The spinless Salpeter equation for two quarks of mass 1.6 GeV in the Cornell potential

In the continuum in three dimensions (ħ = c = 1, r in GeV⁻¹), H = 2√(p² + 2.56) + V(r), with V = −0.4/r + 0.15r. Bound the lowest level E for ℓ = 0, 1 and 3. Gaps are relative to the kinetic energy, without the rest mass.

Bounds are rounded outwards (lower ones down, upper ones up). Gaps and other percentages come from the printed numbers.

Two local substitutes for the root give lower bounds. One is Herbst's inequality, which in the sector ℓ is |p| ≥ C/r with C = 2Γ(ℓ/2 + 1)²/Γ(ℓ/2 + ½)². It's applied after √(p² + 2.56) ≥ s|p| + 1.6√(1 − s²) for any s in [0, 1]. The other uses that the square root is operator monotone: for any φ(r), 2.56 + p² ≥ M = 2.56 + φ′ + (2ℓ + 2)φ/r − φ², so H ≥ V + 2√M if M ≥ 0. From above, the root lies below each tangent (2.56 + p² + μ²)/(2μ), which gives a Schrödinger operator, and Ritz's method can take it exactly in momentum space. All bounds are proved in interval arithmetic. Brackets show the gap to the best bound on the other side.

For ℓ = 0, where the kinetic energy is about 0.318 (uncertified):
- With C = 2/π and s = 0.41, V + 0.82C/r ≥ 0.2705, with its minimum at r ≈ 0.90, and the mass adds about 2.9187, so E ≥ 3.189 (99%).
- φ = 0.5/r gives M = 0.25/r² + 2.56 and E ≥ 3.031 (148%), tightest at r ≈ 0.61.
- φ = 0.14/r + 0.95r/(1 + r) gives M = 0.1204/r² + 2.56 + 2.584/(1 + r) − 0.95r/(1 + r)² − 0.9025r²/(1 + r)² and E ≥ 3.469 (10%), tightest at r ≈ 1.9.
- φ = 0.127/r + 1.35r/(1 + r) − 0.96r/(4 + r²) gives M = 0.110871/r² + 2.56 + 3.7071/(1 + r) − 2.63616/(4 + r²) − 1.35r/(1 + r)² − 1.8225r²/(1 + r)² + 2.592r²/((1 + r)(4 + r²)) + 0.9984r²/(4 + r²)² and E ≥ 3.491 (3.5%), tightest at r ≈ 0.30, 1.3 and 3.0.
- The best φ solves a Klein–Gordon problem: a validated node count shows 2.56 + p² ≥ max(3.4983 − V, 0)²/4, so E ≥ 3.4983 (1.2%).
- The nonrelativistic tangent μ = 1.6 adds 3.2 to the level of p²/1.6 + V, at most 0.32976, so E ≤ 3.5298 (9.9%).
- The tangent μ = 1.75 adds about 3.21286 to the level of p²/1.75 + V, at most 0.30409, so E ≤ 3.5170 (5.9%).
- The radial function e^(−0.78r) has ⟨V⟩ = −153/6500 ≈ −0.02354 and ⟨p²⟩ = 0.6084, so Jensen's inequality would put its kinetic term below 3.56000. Its momentum density, ∝ p²/(p² + 0.6084)⁴, gives about 3.53221, so E ≤ 3.5087 (3.3%).
- Polynomials of 4, 6 and 8 terms times e^(−1.5r) give E ≤ 3.502368, 3.502279 and 3.502243 (1.2 s).
So 3.4983 ≤ E ≤ 3.502243, a gap of 1.2%. The last Ritz step gained 0.91% of that.

For ℓ = 1, where the kinetic energy is about 0.332 (uncertified):
- With C = π/2 and s = 0.39, V + 0.78C/r ≥ 0.7036, with its minimum at r ≈ 2.3, and the mass adds about 2.9466, so E ≥ 3.650 (62%).
- φ = 1.5/r gives M = 2.25/r² + 2.56 and E ≥ 3.626 (69%), tightest at r ≈ 2.2.
- φ = 0.23/r + 0.286r e^(−0.1r) gives M = 0.6371/r² + 2.56 + 1.29844e^(−0.1r) − 0.0286r e^(−0.1r) − 0.081796r²e^(−0.2r) and E ≥ 3.8493 (1.8%), tightest at r ≈ 1.7 and 4.1.
- φ = 0.083/r + 0.2922r e^(−0.1r) + 0.19r e^(−r) gives M = 0.242111/r² + 2.56 + 1.4124948e^(−0.1r) − 0.02922r e^(−0.1r) − 0.08538084r²e^(−0.2r) + 0.91846e^(−r) − 0.19r e^(−r) − 0.111036r²e^(−1.1r) − 0.0361r²e^(−2r) and E ≥ 3.8527 (0.74%), tightest at r ≈ 2.2 and 3.6.
- The best φ gives E ≥ 3.85467 (0.14%).
- The nonrelativistic tangent μ = 1.6 adds 3.2 to the level of p²/1.6 + V, at most 0.677991, so E ≤ 3.87800 (7.0%).
- The tangent μ = 1.76 adds about 3.214545 to the level of p²/1.76 + V, at most 0.647887, so E ≤ 3.86244 (2.3%).
- The radial function r e^(−0.78r) has ⟨V⟩ = 2111/6500 ≈ 0.324769 and ⟨p²⟩ = 0.6084, so Jensen's inequality would put its kinetic term below 3.560000. Its momentum density, ∝ p⁴/(p² + 0.6084)⁶, gives about 3.544483, so E ≤ 3.86926 (4.4%).
- Polynomials of 4, 6 and 8 terms times r e^(−1.5r) give E ≤ 3.8551791, 3.8551464 and 3.8551462 (1.3 s).
So 3.85467 ≤ E ≤ 3.8551462, a gap of 0.14%. The last Ritz step gained under 0.1% of that.

For ℓ = 3, where the kinetic energy is about 0.447 (uncertified):
- With C = 9π/8 and s = 0.46, V + 0.92C/r ≥ 1.308, with its minimum at r ≈ 4.4, and the mass adds about 2.8413, so E ≥ 4.149 (35%).
- φ = 4/r gives M = 12/r² + 2.56 and E ≥ 4.134 (38%), tightest at r ≈ 4.3.
- φ = 0.4/r + 0.2023r e^(−0.05r) gives M = 2.64/r² + 2.56 + 1.65886e^(−0.05r) − 0.010115r e^(−0.05r) − 0.04092529r²e^(−0.1r) and E ≥ 4.3005 (0.73%), tightest at r ≈ 4.0.
- φ = 0.012/r + 0.177r e^(−0.05r) + 0.17884r/(0.2 + r) gives M = 0.083856/r² + 2.56 + 1.588752e^(−0.05r) − 0.00885r e^(−0.05r) − 0.031329r²e^(−0.1r) + 1.60526784/(0.2 + r) − 0.06330936r²e^(−0.05r)/(0.2 + r) − 0.17884r/(0.2 + r)² − 0.0319837456r²/(0.2 + r)² and E ≥ 4.30303 (0.16%), tightest at r ≈ 3.2 and 6.1.
- The best φ gives E ≥ 4.30347 (0.063%).
- The nonrelativistic tangent μ = 1.6 adds 3.2 to the level of p²/1.6 + V, at most 1.138530, so E ≤ 4.33853 (7.8%).
- The tangent μ = 1.82 adds about 3.226593 to the level of p²/1.82 + V, at most 1.083610, so E ≤ 4.31021 (1.5%).
- The radial function r³ e^(−0.9r) has ⟨V⟩ ≈ 0.660000 and ⟨p²⟩ = 0.81, so Jensen's inequality would put its kinetic term below 3.671512. Its momentum density, ∝ p⁸/(p² + 0.81)¹⁰, gives about 3.658787, so E ≤ 4.31879 (3.4%).
- Polynomials of 4, 6 and 8 terms times r³ e^(−1.5r) give E ≤ 4.3038723, 4.3037517 and 4.3037507 (1.6 s).
So 4.30347 ≤ E ≤ 4.3037507, a gap of 0.063%. The last Ritz step gained 0.36% of that.

The step from ℓ = 0 to ℓ = 1 is therefore between 0.3524 and 0.3569 GeV.